Casimir inequalities for a spin-1 Heisenberg strip with two sites, one pentagon and one hexagon per cell

Each cell n ∈ ℤ has spins aₙ and bₙ of length 1 (ħ = 1), and

H = Σₙ [−aₙ·bₙ − bₙ·aₙ₊₁ + aₙ·aₙ₊₂].

Bound the ground-state energy per cell, e, in exact rationals by adding angular momenta.

Bounds and percentage ranges are rounded outwards (lower ends down, upper ends up). The gap and percentages come from the printed bounds.

Averaged over n, let x = ⟨aₙ·bₙ + bₙ·aₙ₊₁⟩/2 and y = ⟨aₙ·aₙ₊₂⟩, so that e = −2x + y. A block here is two groups of spins, with one coupling inside each and one between them. The pairs in a group of total length A add up to [A(A + 1) − Σs(s + 1)]/2, and groups of lengths A ≥ B have a scalar product in [−B(A + 1), AB]. A block's lowest level, averaged over its images under the lattice's symmetries, is a linear inequality on the means, and a linear program combines these.

Single bonds give x ≤ 1 and y ≥ −2, so e ≥ −2 − 2 = −4.

Blocks of three spins:
- a₃·(a₁ + a₅) ≥ −1×(2 + 1), so y ≥ −3/2 (the last optimum had −2).
Then e = −2x + y ≥ −2 − 3/2 = −7/2 = −3.5. An optimal point is x = 1, y = −3/2. Such blocks of four, five or six gain nothing in x and y alone.

Bring in the uncoupled p = ⟨aₙ·aₙ₊₁⟩, which must cancel in the end:
- With a₁ + a₂ of length 0, 1 or 2, −2 b₁·(a₁ + a₂) + a₁·a₂ is at least 0 − 2 = −2, −2 − 1 = −3 or −4 + 1 = −3, so −4x + p ≥ −3.
- With a₁ + a₃ of length 0, 1 or 2, −a₂·(a₁ + a₃) + a₁·a₃ is at least 0 − 2 = −2, −1 − 1 = −2 or −2 + 1 = −1, so y − 2p ≥ −2.
Then e = (1/2)(−4x + p) + (3/4)y + (1/4)(y − 2p) ≥ −3/2 − 9/8 − 1/2 = −25/8 = −3.125. An optimal point is x = 13/16, y = −3/2, p = 1/4.

All two-group blocks of up to six among nine consecutive spins (ordered a₁, b₁, a₂, …), with 12 unknowns, stay at −25/8. The uncoupled p was picked with hindsight, by trying subsets of the means in this program's certificate.

From above, take products of blocks in which two groups at full length are coupled to their least total spin. The projection theorem gives the moments, and a bond between blocks has their product. Periods of 1, 2, 3 and 4 cells were searched.
- Single spins, repeated every four cells: point a₁, b₁, b₃, a₄, b₄ up and a₂, b₂, a₃ down. Then x = (6×1 − 2×1)/8 = 1/2 and y = −1, so e ≤ −2.
- Pairs: nothing lower was found.
- Up to five spins: nothing lower was found.

Numerically, locally translation-invariant density matrices on 7 spins certify e ≥ −3.025 (0.8 s for the best cluster tried), and a matrix-product state of bond dimension 32 certifies e ≤ −2.658 (2 s). The gap between the rational bounds −25/8 and −2 is 1.125, about 42% of |e| ≈ 2.658. By the numerical bounds, the rational lower bound's own error is 8 to 42% of that gap.

The matrix-product state has x = 0.706, y = −1.246 and p = 0.038 (uncertified). Its excess over −25/8, which includes its own error, is the sum of each inequality's slack times its multiplier:

inequality | slack | multiplier | product
−4x + p ≥ −3 | 0.214 | 1/2 | 0.107
y ≥ −3/2 | 0.254 | 3/4 | 0.191
y − 2p ≥ −2 | 0.678 | 1/4 | 0.170

These products, from the rounded means, add up to 0.468.